A strict-correlation bound on the ground state of two electrons hopping on 9 sites of a kagome lattice

A finite lattice model has two spin-polarized electrons, at most one per site. Along two unit vectors at 60°, the sites are A (2,0), B (0,1), C (2,1), D (0,2), E (1,2), F (2,2), G (0,3), H (2,3), J (1,4):

     A
  B   C
   D E F
    G   H
       J

The softened Coulomb pair energy 500/√(r² + 4) is rounded to w = 224, 189, 177, 151, 139, 125, 121 at squared distances r² = 1, 3, 4, 7, 9, 12, 13. A trap 22r² around E gives the rounded site energies v = A 66, B 66, C 22, D 22, E 0, F 22, G 22, H 66, J 88. With n_i counting the particles on site i, the Hamiltonian is Ĥ = T + Σ v_i n_i + W, where W is the total repulsion and T hops with amplitude −t = −10 along the bonds AC, BD, CE, CF, DE, DG, EF, EG, FH, HJ. E₀ is its lowest eigenvalue.

Bounds are rounded outwards (lower ones down, upper ones up). Gaps come from the printed numbers.

The pair energies are
    B   C   D   E   F   G   H   J
A 189 224 177 189 177 151 139 121
B     177 224 189 151 177 125 121
C         189 224 224 177 177 151
D             224 177 224 151 151
E                 224 224 189 177
F                     189 224 189
G                         177 189
H                             224

Upper bounds. Without hopping, a best configuration (list of occupied sites) is CG, with repulsion 177 and site energy 44, so E₀ ≤ 221. A trial vector from diagonalizing 36 states gives E₀ ≤ 192.33, with ⟨n⟩ = A 0.03, B 0.04, C 0.38, D 0.49, E 0.19, F 0.46, G 0.37, H 0.04, J 0.001. Gaps are relative to the 28.67 that hopping gains.

Lower bounds. For any potential u, Ĥ = (T + Σ (v_i + u_i) n_i) + (W − Σ u_i n_i). The first part describes free fermions, and is at least the sum of its lowest filled levels, which are rounded down here. The second is classical, and is at least its minimum over the 36 configurations.
1. Take u = 0. The filled levels sum to −15.22 + 10.61 = −4.61. The classical minimum is 121, at AJ (tied with BJ). So E₀ ≥ 116.39 (gap 265%).
2. Take u = −v, which leaves bare hopping. The filled levels sum to −27.52 − 15.87 = −43.39. The classical minimum is 177 + 44 = 221, at CG (tied with DF). So E₀ ≥ 177.61 (gap 51%).
3. Take the mean field of the trial occupations, Σ_{j≠i} w_ij ⟨n_j⟩, rounded and shifted: u = (59, 60, 26, 0, 103, 6, 26, 56, 40). The filled levels sum to 15.27 + 21.46 = 36.73. The classical minimum is 125 − 116 = 9, at BH. So E₀ ≥ 45.73 (gap 511%).
4. Maximize over u, which is Kohn–Sham theory with the strictly correlated functional, and round: u = (12, 12, 42, 47, 87, 40, 45, 12, 0). The filled levels sum to 43.10 + 53.30 = 96.40. The classical minimum is 189 − 99 = 90, at AE (tied with BE, CG, DE, DF, EH and EJ). So E₀ ≥ 186.40 (gap 21%).

Before u is rounded, mixtures of the free ground states and of the classical minima share one density, A 0.04, B 0.07, C 0.38, D 0.45, E 0.17, F 0.45, G 0.38, H 0.06, J 0.004 (uncertified). The determinant of the filled levels is itself a trial state, with energy at most 193.9. The gap of 5.93 has two sources: the trial vector lies 1.10 above step 4's sum of levels and 4.83 above its classical minimum. Eight of the vector's likeliest configurations are
configuration | repulsion W | Σu | W − Σu above its minimum | probability
DF | 177 | 87 | 0 | 0.267
CG | 177 | 87 | 0 | 0.188
CD | 189 | 89 | 10 | 0.143
FG | 189 | 85 | 14 | 0.124
DE | 224 | 134 | 0 | 0.047
EF | 224 | 127 | 7 | 0.046
CE | 224 | 129 | 5 | 0.041
EG | 224 | 132 | 2 | 0.035

Changing the hopping, with u optimized anew and each gap relative to that hopping's gain:
t | E₀ ≥, with u = 0 | E₀ ≥, best u | E₀ ≤ | gap
5 | 132.9 | 205.84 | 210.70 | 47%
10 | 116.3 | 186.40 | 192.33 | 21%
15 | 97.6 | 165.85 | 172.31 | 13%
50 | −46.4 | 16.35 | 24.29 | 4.0%
100 | −260.0 | −199.77 | −191.18 | 2.1%
300 | −1124.4 | −1066.66 | −1057.49 | 0.72%